Frustrating spins 5/2 on a Möbius ladder with 3 rungs

All 6 sites have spin s = 5/2. H = Σ J Sᵢ·Sⱼ over 9 bonds:
J = 4 on 1–2, 1–6, 3–4, 4–5
J = −1 on 1–4, 2–5, 3–6
J = x on 2–3, 5–6
As x rises from 0, bound the first point x* at which the ground state's total spin changes.

Bounds are rounded outwards (lower ones down, upper ones up), and the intercepts and slopes of the states' lines are rounded up. Percentages come from the printed bounds.

Write H = A + xB. For x ≤ 0, Lieb–Mattis applies to the sublattices {1,4} and {2,3,5,6}, of spins 2×5/2 = 5 and 4×5/2 = 10, so S = 5. Let E be the lowest energy with S = 5, and F that of the other 15 sectors. Certified diagonalization (0.9 s) gives, at x = 0:
S | multiplets | energy ≥ | slope ⟨B⟩ ≤
1 | 315 | −107.639 | −9.551
2 | 475 | −112.802 | −5.249
3 | 575 | −119.269 | −0.240
4 | 609 | −126.724 | 5.374
5 | 581 | −135.114 | 11.416
6 | 505 | −122.164 | 11.648
7 | 405 | −107.334 | 11.772
8 | 300 | −90.524 | 11.900
The 8 sectors left out have energy ≥ −104.483.

Split B into solvable pieces:
  S₂·S₃ ≥ −(5/2)×(5/2 + 1) = −8.75; likewise S₅·S₆
So B ≥ −2×8.75 = −17.5. By Weyl, F ≥ −126.724 − 17.5x while E's state at x = 0 gives E ≤ −135.113 + 11.416x, so x* ≥ 8.389/28.916 ≥ 0.290.

E and F are concave, so they lie above their chords and below their states' lines ⟨A⟩ + x⟨B⟩. The spin holds while one of E's lines is under F's chords, and has changed once one of F's lines is under E's chords. A coarse scan first finds the spin changed at x = 1.5, so start there.
x = 1.5: E ≥ −118.791 with line −133.77 + 9.987x, and F ≥ −124.077 (S = 0) with line −103.809 − 13.511x.
  −135.113 + 11.416x minus F's chord is −8.389 at 0 and 6.088 at 1.5, so x* ≥ 1.5×8.389/14.477 ≥ 0.86.
  −103.809 − 13.511x minus E's chord is 31.305 at 0 and −5.2845 at 1.5, so x* ≤ 1.5×31.305/36.5895 ≤ 1.29.
x = 1: E ≥ −123.991 with line −134.722 + 10.732x, and F ≥ −121.905 (S = 4) with line −125.99 + 4.087x.
  [0, 1] is safe: at worst, at 1, −123.990 < −121.905.
  −134.722 + 10.732x minus F's chord is −2.085 at 1 and 5.453 at 1.5, so x* ≥ 1 + 0.5×2.085/7.538 ≥ 1.13.
  −103.809 − 13.511x minus E's chord is 6.671 at 1 and −5.2845 at 1.5, so x* ≤ 1 + 0.5×6.671/11.9555 ≤ 1.28.
x = 1.2: E ≥ −121.868 with line −134.456 + 10.491x, and F ≥ −121.13 (S = 4) with line −125.509 + 3.651x.
  [1, 1.2] is safe: at worst, at 1.2, −121.866 < −121.130.
  −134.456 + 10.491x minus F's chord is −0.7368 at 1.2 and 5.3575 at 1.5, so x* ≥ 1.2 + 0.3×0.7368/6.0943 ≥ 1.236.
  −103.809 − 13.511x minus E's chord is 1.8458 at 1.2 and −5.2845 at 1.5, so x* ≤ 1.2 + 0.3×1.8458/7.1303 ≤ 1.278.
x = 1.3: E ≥ −120.826 with line −134.275 + 10.346x, and F ≥ −121.385 (S = 0) with line −103.961 − 13.402x.
  −134.275 + 10.346x minus F's chord is −0.7298 at 1.2 and 0.5598 at 1.3, so x* ≥ 1.2 + 0.1×0.7298/1.2896 ≥ 1.256.
  −103.961 − 13.402x minus E's chord is 1.8246 at 1.2 and −0.5576 at 1.3, so x* ≤ 1.2 + 0.1×1.8246/2.3822 ≤ 1.277.
x = 1.27: E ≥ −121.1368 with line −134.3339 + 10.3915x, and F ≥ −120.9829 (S = 0) with line −103.9827 − 13.3858x.
  [1.2, 1.27] is safe: at worst, at 1.27, −121.136 < −120.983.
  −134.3339 + 10.3915x minus F's chord is −0.153795 at 1.27 and 0.56005 at 1.3, so x* ≥ 1.27 + 0.03×0.153795/0.713845 ≥ 1.2764.
  −103.9827 − 13.3858x minus E's chord is 0.154134 at 1.27 and −0.55824 at 1.3, so x* ≤ 1.27 + 0.03×0.154134/0.712374 ≤ 1.2765.

So 1.2764 ≤ x* ≤ 1.2765. The width is 0.0078% of the lower end, and Weyl's bound reached 23% of that end. Classical spins start to cant near 1.40. Further diagonalization finds a ground state with S = 0 at x = 1.28, 1.5, 2, 3, 5 and 10.